The magnetization curve of the spin-½ Heisenberg chain of linear tetramers

Each cell n ∈ ℤ has spins aₙ, bₙ, cₙ and dₙ of length ½ (ħ = 1), and

H = H₀ − h Sᶻ_total, with H₀ = Σₙ [aₙ·bₙ + cₙ·dₙ + 1.5 bₙ·cₙ − 0.75 dₙ·aₙ₊₁].

Bound M, the ground state's Sᶻ per cell, for h ≥ 0.

Bounds on energies, M and h are rounded outwards (lower ones down, upper ones up). Widths come from the printed bounds.

Let e(h) be the ground-state energy per cell. At h = 2, the translates of

K = 0.1 a₁·b₁ + 0.9 a₂·b₂ + c₁·d₁ + 0.9 b₁·c₁ + 0.6 b₂·c₂ − 0.75 d₁·a₂ − 0.1 aᶻ₁ − 1.9 aᶻ₂ − 0.85 bᶻ₁ − 1.15 bᶻ₂ − 1.4 cᶻ₁ − 0.6 cᶻ₂ − 2 dᶻ₁

add up to H. The lowest sectors of K begin at −3.343 for total Sᶻ = ½ (35 states), −3.442562 for 3/2 (21), −3.436 for 5/2 (7) and −3.3125 for 7/2 (1). So e(2) ≥ −3.44257.

Below, L ≤ e comes in the same way from clusters of up to ten spins, with the best added operator that cancels between translates. These are separate certificates, which are not printed, and L(2) = −3.44177 improves on the bound from K. A matrix-product state with ⟨H₀⟩ ≤ ε and magnetization m (both rounded safely) gives e ≤ U = ε − hm, rounded up. Reversing all spins shows that M ≥ 0 for h > 0. A ground state at h is a trial state at h′, so (h′ − h)M ≤ U(h) − L(h′), and the best h′ on each side gives the last column. A cluster certificate proves M = 2 for h > 2.152.

h | ε | m | U | L | proved M
0 | −1.836 | 0 | −1.836 | −1.8379 | within ±0.012
0.2 | −1.836 | 0 | −1.836 | −1.8384 | 0 to 0.18
0.4 | −1.6595 | 0.5111 | −1.8639 | −1.8703 | 0.12 to 0.89
0.6 | −1.44174 | 1 | −2.04174 | −2.04178 | 0.85 to 1.01
0.8 | −1.44174 | 1 | −2.24174 | −2.24177 | 0.99980 to 1.00003
1 | −1.44174 | 1 | −2.44174 | −2.44177 | 0.99990 to 1.00003
1.2 | −1.44174 | 1 | −2.64174 | −2.64177 | 0.99993 to 1.00004
1.4 | −1.44174 | 1 | −2.84174 | −2.84177 | 0.99995 to 1.00005
1.6 | −1.44174 | 1 | −3.04174 | −3.04177 | 0.99996 to 1.00008
1.8 | −1.44174 | 1 | −3.24174 | −3.24177 | 0.99997 to 1.00015
2 | −1.44174 | 1 | −3.44174 | −3.44177 | 0.99 to 1.36
2.2 | 0.6875 | 2 | −3.7125 | −3.7125 | 2

The trial energy −1.836 exceeds L(0.2) by at most 0.0024, so M ≤ 0.0024/(0.2 − h) below 0.2. For 0 < h ≤ 0.15, this keeps M within 0 to 0.048. The trial state at h = 0 has, averaged over n, ⟨aₙ·bₙ⟩ = −0.556, ⟨cₙ·dₙ⟩ = −0.556, ⟨bₙ·cₙ⟩ = −0.414 and ⟨dₙ·aₙ₊₁⟩ = 0.138.

The trial energy −1.44174 − h exceeds L(0.6) by at most 0.00004 and L(2) by at most 0.00003, so 1 − 0.00004/(h − 0.6) ≤ M ≤ 1 + 0.00003/(2 − h) in between. For 0.95 ≤ h ≤ 1.65, this keeps M within 0.99988 to 1.00009, where 1 is 1/2 of saturation. The trial state at h = 0.6 has, averaged over n, ⟨aᶻₙ⟩ = 0.468, ⟨bᶻₙ⟩ = 0.032, ⟨cᶻₙ⟩ = 0.032, ⟨dᶻₙ⟩ = 0.468, ⟨aₙ·bₙ⟩ = −0.121, ⟨cₙ·dₙ⟩ = −0.121, ⟨bₙ·cₙ⟩ = −0.685 and ⟨dₙ·aₙ₊₁⟩ = 0.228.

At h = 1.4, the rows 0.6 and 2 give (−2.04178 + 2.84174)/0.8 ≤ M ≤ (−2.84174 + 3.44177)/0.6. That interval depends on the cluster (a run of sites in the order a₁, b₁, c₁, d₁, a₂, …) as follows.

best of up to three clusters of each length, by the sum of both L | L(0.6) | L(2) | M(1.4) | width, as a part of saturation | time
a₁…a₂ | −2.0475 | −3.459 | 0.992 to 1.029 | 1.9% | 0.1 s
a₁…b₂ | −2.0474 | −3.4429 | 0.9929 to 1.0020 | 0.46% | 0.2 s
c₁…a₃ | −2.04267 | −3.44273 | 0.9988 to 1.0017 | 0.15% | 0.3 s
b₁…a₃ | −2.04208 | −3.44208 | 0.99957 to 1.00057 | 0.050% | 0.6 s
b₁…b₃ | −2.04185 | −3.44183 | 0.99986 to 1.00015 | 0.015% | 2 s
first table (up to 10 spins) | −2.04178 | −3.44177 | 0.99995 to 1.00005 | 0.0050% | 7 s

The rounded table can't prove an exactly flat plateau, but it limits how wide one can be. A state of magnetization M has ⟨H₀⟩ ≥ L + hM for every row of the first table. To be a ground state it must lie at or below every trial energy, which is possible only between the fields listed here for chosen values of M.

M | ⟨H₀⟩ ≥ | lowest h | highest h
0 | −1.8379 | 0 | (−1.6595 + 1.8379)/0.5111 ≤ 0.35
1 | −1.44177 | (−1.44177 + 1.6595)/(1 − 0.5111) ≥ 0.44 | (0.6875 + 1.44177)/(2 − 1) ≤ 2.13